The saturation field of the spin-(1, ½) XXZ two-leg ladder

Each cell n ∈ ℤ has spins aₙ and bₙ of lengths 1 and ½ (ħ = 1), and

H = H₀ − h Sᶻ_total, with H₀ = Σₙ [−(aˣₙaˣₙ₊₁ + aʸₙaʸₙ₊₁) − (bˣₙbˣₙ₊₁ + bʸₙbʸₙ₊₁) − 3 (aᶻₙaᶻₙ₊₁ + bᶻₙbᶻₙ₊₁) + aˣₙbˣₙ + aʸₙbʸₙ + 3 aᶻₙbᶻₙ].

Bracket h_sat, the least h at which the polarized state is a ground state.

Bounds, and their ratios to the one-magnon threshold h₁, are rounded outwards (lower ones down, upper ones up), but values after ≈ are rounded to the nearest. Those ratios and the excesses come from the printed numbers.

The polarized state has ⟨H₀⟩ = −3 × 1 − 3 × 1/4 + 3 × 1/2 = −2.25 per cell. A magnon (one spin lowered by a step) of momentum k costs an eigenvalue of h + T, where the Hermitian matrix T has

T_aa = 4.5 − 2 cos k, T_bb = −cos k, T_ab = 0.5√2.

With u = cos k, det(h + T) = h² − 3uh + 4.5h + 2u² − 4.5u − 0.5. This is h² + 1.5h − 3 at k = 0 and h² + 7.5h + 6 at k = π. Over all k, the largest root in h occurs at k = 0. Below it a magnon lowers the energy, so h_sat ≥ h₁ = (−3 + √57)/4 ≈ 1.13746.

For each spin let ν = s − Sᶻ and β = S⁺/√(2s). Then, summing the quadratic form over sites, H = const + β†(h + T)β + V, with

V = Σₙ [−3 [ν(aₙ)ν(aₙ₊₁) + ν(bₙ)ν(bₙ₊₁)] + 3 ν(aₙ)ν(bₙ) + (h + 4.5) ν(aₙ)(ν(aₙ) − 1)/2].

Magnons attract through ν(aₙ)ν(aₙ₊₁) and ν(bₙ)ν(bₙ₊₁), so h₁ might not suffice.

N magnons that change H₀ by E prove h_sat ≥ −E/N. A site named twice is lowered twice. On Bloch sums of the magnon pairs b₁a₂, b₁b₂, b₁b₃ and b₁b₄ with momentum 0, H₀ changes by [[4.5, 0.5√2, 0, 0], [0.5√2, −3, −1, 0], [0, −1, 0, −1], [0, 0, −1, 0]], with lowest level at most −3.3868, so h_sat ≥ 1.6934, above h₁. Each row below limits the span from the first magnon to the last, in sites ordered a₁, b₁, a₂, …, which cramps the larger N.

N | greatest span | states | momentum | mean span | h_sat ≥ | above h₁?
2 | 48 | 97 | 0 | 2.3 | 1.74646 | yes
3 | 24 | 600 | 0 | 4.2 | 2.13268 | yes
4 | 12 | 644 | 0 | 6.2 | 2.35518 | yes
5 | 8 | 404 | 0 | 8.0 | 2.44303 | yes
6 | 6 | 144 | 0 | 5.8 | −0.22517 | no

The five magnons favour b₁b₂b₃b₄b₅ (98%) and b₁b₂b₃b₄a₅ (0.91%), with the rest spread over other configurations. A matrix-product state of bond dimension 16 has ⟨H₀⟩ ≤ −5.299154 and ⟨Sᶻ⟩ ≥ 0.499999 per cell, which gives h_sat ≥ (−2.25 + 5.299154)/(1.5 − 0.499999) ≥ 3.04915.

From above, H is the sum of the translates of

K = −(aˣ₁aˣ₂ + aʸ₁aʸ₂) − (bˣ₁bˣ₂ + bʸ₁bʸ₂) − 3 (aᶻ₁aᶻ₂ + bᶻ₁bᶻ₂) + (1/2) (aˣ₁bˣ₁ + aʸ₁bʸ₁ + aˣ₂bˣ₂ + aʸ₂bʸ₂) + (3/2) (aᶻ₁bᶻ₁ + aᶻ₂bᶻ₂) − h[(1/2) (aᶻ₁ + aᶻ₂ + bᶻ₁ + bᶻ₂)],

whose polarized state lies below all its states with 1, 2, 3 and 4 magnons beyond h ≈ 1.137, 3.05094, 0.296 and 1.525 respectively (no larger number needs more than the highest of these), so h_sat ≤ 3.0510. Longer runs of sites, and added terms that cancel between translates, give these upper bounds:

best cluster tried of each length | equal shares | best terms added | excess over 3.04915 | time
a₁…b₂ | 3.0510 | 3.0510 | 0.061% | 0.05 s
b₁…b₃ | 3.501 | 3.04935 | 0.0066% | 0.07 s
a₁…b₃ | 3.0536 | 3.04935 | 0.0066% | 0.1 s
a₁…a₄ | 3.064 | 3.04918 | 0.00098% | 1 s

So 3.04915 ≤ h_sat ≤ 3.04918, which is 2.6 to 2.7 times h₁. The lower bound comes from the matrix-product state, and the upper from the row a₁…a₄, by separate certificates that are not printed.

With coupling g on aᶻₙbᶻₙ, and 2, 3 and 4 magnons kept within spans of only 32, 16 and 10 sites, which can understate or hide their binding:

g | h₁ | reached at | from 2 to 4 magnons | best upper bound on a₁…b₃
4.5 | (3 + √321)/8 ≈ 2.6146 | k = 0 | 3.8493 (N = 4) | 4.5457
6 | (3 + 3√3)/2 ≈ 4.0981 | k = 0 | 5.3447 (N = 4) | 6.0426
9 | (15 + √177)/4 ≈ 7.0760 | k = 0 | 8.3377 (N = 4) | 9.0376